The lowest band of an electron near a hard edge in a reversing magnetic field

H = −∂²/∂x² + (−i∂/∂y − A(x))² + V(x) acts in the continuum half-plane, with ψ = 0 at x = 0. The field B = A′ is −1 for 0 < x < 1 and 1 for x > 1, and A(0) = 0. V is −0.5 for 0 < x < 1, and otherwise 0. Enclose E, the bottom of the spectrum.

Bounds are rounded outwards (lower ones down, upper ones up), and the least values of G and the parabolas' minima are rounded down. Gaps come from the printed numbers.

Here A = −x and x − 2 in turn. For ψ = e^(iky)f(x), the potential for f is (A − k)² + V, with lowest level E(k). The commutator of the two velocities gives H ≥ −B + V ≥ −1. Keeping some kinetic energy, H ≥ −0.5775∂²/∂x² + 0.65B + V, a potential with steps −1.15 and 0.65 whose spectrum starts above 0.598.

From above, take f = 4x − x² on 0 < x < 4, and 0 elsewhere.
x | ∫f² | ∫f′² | ∫Af² | ∫A²f²
0 to 1 | 53/15 | 28/3 | −77/30 | 211/105
1 to 4 | 153/5 | 12 | 9/2 | 477/35
The best k is ⟨A⟩ ≈ 0.0566, with energy 0.6250 + 0.4581 − 0.0032 − 0.0518 (the last from V), so E ≤ 1.029.

At k = −0.1, for any continuous F, expanding ∫(f′ + Ff)² ≥ 0 bounds E(k) by the least of G = F′ − F² + (A + 0.1)² + V.
x | F | G | least
0 to 0.25 | −2 + 4.92x | 0.43 + 19.48x − 23.2064x² | 0.430
0.25 to 0.5 | −1.15 + 1.52x | −0.2925 + 3.296x − 1.3104x² | 0.449
0.5 to 0.75 | −0.85 + 0.92x | −0.2925 + 1.364x + 0.1536x² | 0.427
0.75 to 1 | −0.58 + 0.56x | −0.2664 + 0.4496x + 0.6864x² | 0.456
1 to 1.25 | −0.02 | 3.6096 − 3.8x + x² | 0.422
1.25 to 1.5 | −0.37 + 0.28x | 3.7531 − 3.5928x + 0.9216x² | 0.437
1.5 to 1.75 | −0.61 + 0.44x | 3.6779 − 3.2632x + 0.8064x² | 0.436
1.75 to 2 | −0.75 + 0.52x | 3.5675 − 3.02x + 0.7296x² | 0.445
2 to 2.25 | −0.75 + 0.52x | 3.5675 − 3.02x + 0.7296x² | 0.442
2.25 to 2.5 | −0.66 + 0.48x | 3.6544 − 3.1664x + 0.7696x² | 0.426
2.5 to 2.75 | −0.36 + 0.36x | 3.8404 − 3.5408x + 0.8704x² | 0.428
2.75 to 3 | 0.3 + 0.12x | 3.64 − 3.872x + 0.9856x² | 0.445
above 3 | −2.34 + x | −0.8656 + 0.88x | 1.774
So E(−0.1) ≥ 0.422, against an uncertified estimate of 0.921. That is weaker than the commutator bound.

Outside −3.5 ≤ k ≤ 2.5, |A − k| ≥ 2.5 for 0 ≤ x ≤ 1. Any zero of A − k then has 2.5 magnetic lengths of uniform field on each side. Cut out with Neumann ends, that oscillator starts above 0.98|B|, and the potential is higher everywhere else, so E(k) ≥ 0.98. In between, E(k) − k² is a minimum of functions linear in k, so it's concave and lies above its chords. Fine step potentials bound E(k) at each node:
k | E(k) ≥ | parabola below E back to the last node (rounded) | its minimum
−3.5 | 9.597 | – | –
−0.7 | 1.089 | k² + 1.1614k + 1.4120 | 1.089 at −0.7
−0.3 | 0.937 | k² + 0.6200k + 1.0330 | 0.936 at −0.31
−0.2 | 0.925 | k² + 0.3800k + 0.9610 | 0.925 at −0.2
−0.09 | 0.920 | k² + 0.2445k + 0.9339 | 0.918 at −0.12
0 | 0.922 | k² + 0.1122k + 0.9220 | 0.918 at −0.056
0.11 | 0.929 | k² − 0.0464k + 0.9220 | 0.921 at 0.02
0.3 | 0.947 | k² − 0.3153k + 0.9516 | 0.926 at 0.16
0.6 | 0.974 | k² − 0.8100k + 1.1000 | 0.935 at 0.41
0.9 | 0.991 | k² − 1.4433k + 1.4800 | 0.959 at 0.72
1.2 | 0.997 | k² − 2.0800k + 2.0530 | 0.971 at 1.04
1.5 | 0.999 | k² − 2.6933k + 2.7890 | 0.975 at 1.35
1.8 | 0.999 | k² − 3.3000k + 3.6990 | 0.976 at 1.65
2.1 | 0.999 | k² − 3.9000k + 4.7790 | 0.976 at 1.95
2.5 | 0.999 | k² − 4.6000k + 6.2490 | 0.959 at 2.30
The weakest stretch, −0.09 to 0, gives E ≥ 0.918.

Finite elements at k = −0.08 give E ≤ 0.920985. Adding nodes where the bound is weakest, with each E(k) bounded to five places:
nodes | weakest k | lower | gap/max abs(B) | seconds
2 | 0.22 | −4.3 | 5.2 | 0.6
4 | 1.85 | 0.57 | 0.35 | 1
7 | 0.26 | 0.856 | 0.065 | 2
11 | 1.50 | 0.908 | 0.013 | 2
16 | −0.12 | 0.9197 | 0.0013 | 3
19 | −0.10 | 0.920891 | 9.4e-5 | 4
With 19 nodes, the parabolas stay above the unrounded upper bound outside [−0.12, −0.05], so any minimizing k lies there.

At k = −0.08, ⟨x⟩ ≈ 1.86, ⟨(A − k)²⟩ ≈ 0.376 and E″ ≈ 0.57, and the regions hold 0.1175 and 0.8825 of the state (uncertified). The band dips at least 0.079 below the bulk Landau level 1.